7 repelling beads joined by 9 springs

Classical beads a to g move in three dimensions. Each of the springs ab, ae, bc, bd, be, cd, cf, de, fg has the energy r²/2, and each of the 21 pairs of beads adds 1/r², r being their distance. Springs can cross. Enclose the lowest energy E₀.

Bounds are rounded outwards (lower ones down, upper ones up), the best c down, and energies in other dimensions up. Gaps come from the printed bounds.

For any w > 0, 1/r² ≥ m(w) − wr²/2 with m = √(2w), and equality at w = 2/r⁴. Giving each pair a weight w leaves Σ m(w) plus a quadratic form in the positions, with the matrix Ω = L − L(w), where L is the springs' graph Laplacian and L(w) that of the weights. So Ω ⪰ 0 proves E₀ ≥ Σ m(w).

Equal weights. The degrees are 2, 4, 3, 3, 3, 2, 1, and det(λ − L) = λ(λ⁶ − 18λ⁵ + 127λ⁴ − 442λ³ + 778λ² − 620λ + 147). Its lowest nonzero root, 0.3905, must cover the eigenvalue 7w of L(w), so w = 0.05578 (rounded down) and E₀ ≥ 7.01.

Paths. There are 9, 6, 4, 2 pairs at graph distances D = 1, 2, 3, 4. Try w = c/D⁴. By Cauchy–Schwarz a pair's r² is at most D times the sum of r² along a shortest path, so it loads each spring there by c/D³, shared equally among such paths. The loads, divided by c, are
cf: 1 + 3/8 + 4/27 + 2/64 = 1.5544
bc: 1 + (5/2)/8 + (5/2)/27 + (3/2)/64 = 1.4285
cd: 1 + (3/2)/8 + (3/2)/27 + (1/2)/64 = 1.2509
ab: 1 + (3/2)/8 + 1/27 + 1/64 = 1.2402
fg: 1 + 1/8 + 2/27 + 2/64 = 1.2303
de: 1 + 1/8 + (1/2)/27 + (1/2)/64 = 1.1513
be: 1 + (1/2)/8 + (1/2)/27 + (1/2)/64 = 1.0888
ae bd: 1 + (1/2)/8 = 1.0625
Loads up to 1 keep Ω ⪰ 0, so c ≈ 0.6433. The unrounded c gives m ≈ 1.1343, 0.2836, 0.1260, 0.0709 and E₀ ≥ 12.55. Testing Ω directly allows c = 0.7263, for 13.34.

Free weights. E is convex in the Gram matrix of the beads, so its minimum in 6 dimensions is easy to find, and its unrounded distances give the best w, here rounded down.
pairs | D | r | w | m
ab | 1 | 1.269 | 0.77 | 1.2410
ae | 1 | 1.214 | 0.921 | 1.3572
bc | 1 | 1.329 | 0.64 | 1.1314
bd | 1 | 1.177 | 1.04 | 1.4422
be | 1 | 1.198 | 0.97 | 1.3928
cd | 1 | 1.270 | 0.767 | 1.2385
cf | 1 | 1.346 | 0.609 | 1.1036
de | 1 | 1.255 | 0.806 | 1.2696
fg | 1 | 1.248 | 0.824 | 1.2837
ac | 2 | 2.598 | 0.0439 | 0.2963
ad | 2 | 2.146 | 0.0942 | 0.4341
bf | 2 | 2.621 | 0.0423 | 0.2909
ce | 2 | 2.236 | 0.08 | 0.4000
cg | 2 | 2.594 | 0.0441 | 0.2970
df | 2 | 2.523 | 0.0493 | 0.3140
af | 3 | 3.862 | 0.00899 | 0.1341
bg | 3 | 3.853 | 0.00907 | 0.1347
dg | 3 | 3.742 | 0.0102 | 0.1428
ef | 3 | 3.581 | 0.0121 | 0.1556
ag | 4 | 5.074 | 0.00301 | 0.0776
eg | 4 | 4.828 | 0.00368 | 0.0858
Ω has the diagonal 0.159, 0.529, 0.816, 0.233, 0.207, 0.454, 0.106, and exact elimination finds only the positive pivots 0.159, 0.196, 0.355, 0.02, 0.01, 0.004. So E₀ ≥ 14.2229. Weights of 14 digits (<0.01 s) give 14.229647, and with the best of 150 descents in 3D,
14.229647 ≤ E₀ ≤ 14.229648.

Relative to the upper bound, the gap is 51% with equal weights, 12% with paths, 6.3% with the best c and under 0.0001% with free weights. The relaxed optimum spans 2 dimensions (numerically), with Σx² = 20.7, 1.60 along its principal axes. In a ground state the form ½ Σ Ω_ij x_i·x_j of the 14-digit weights can't exceed their gap, 1×10⁻⁶. Past its lowest 3, the eigenvalues of that Ω exceed 0.15, so the squared distances from a plane sum to at most 2×10⁻⁵. In 1D the best found is 16.224.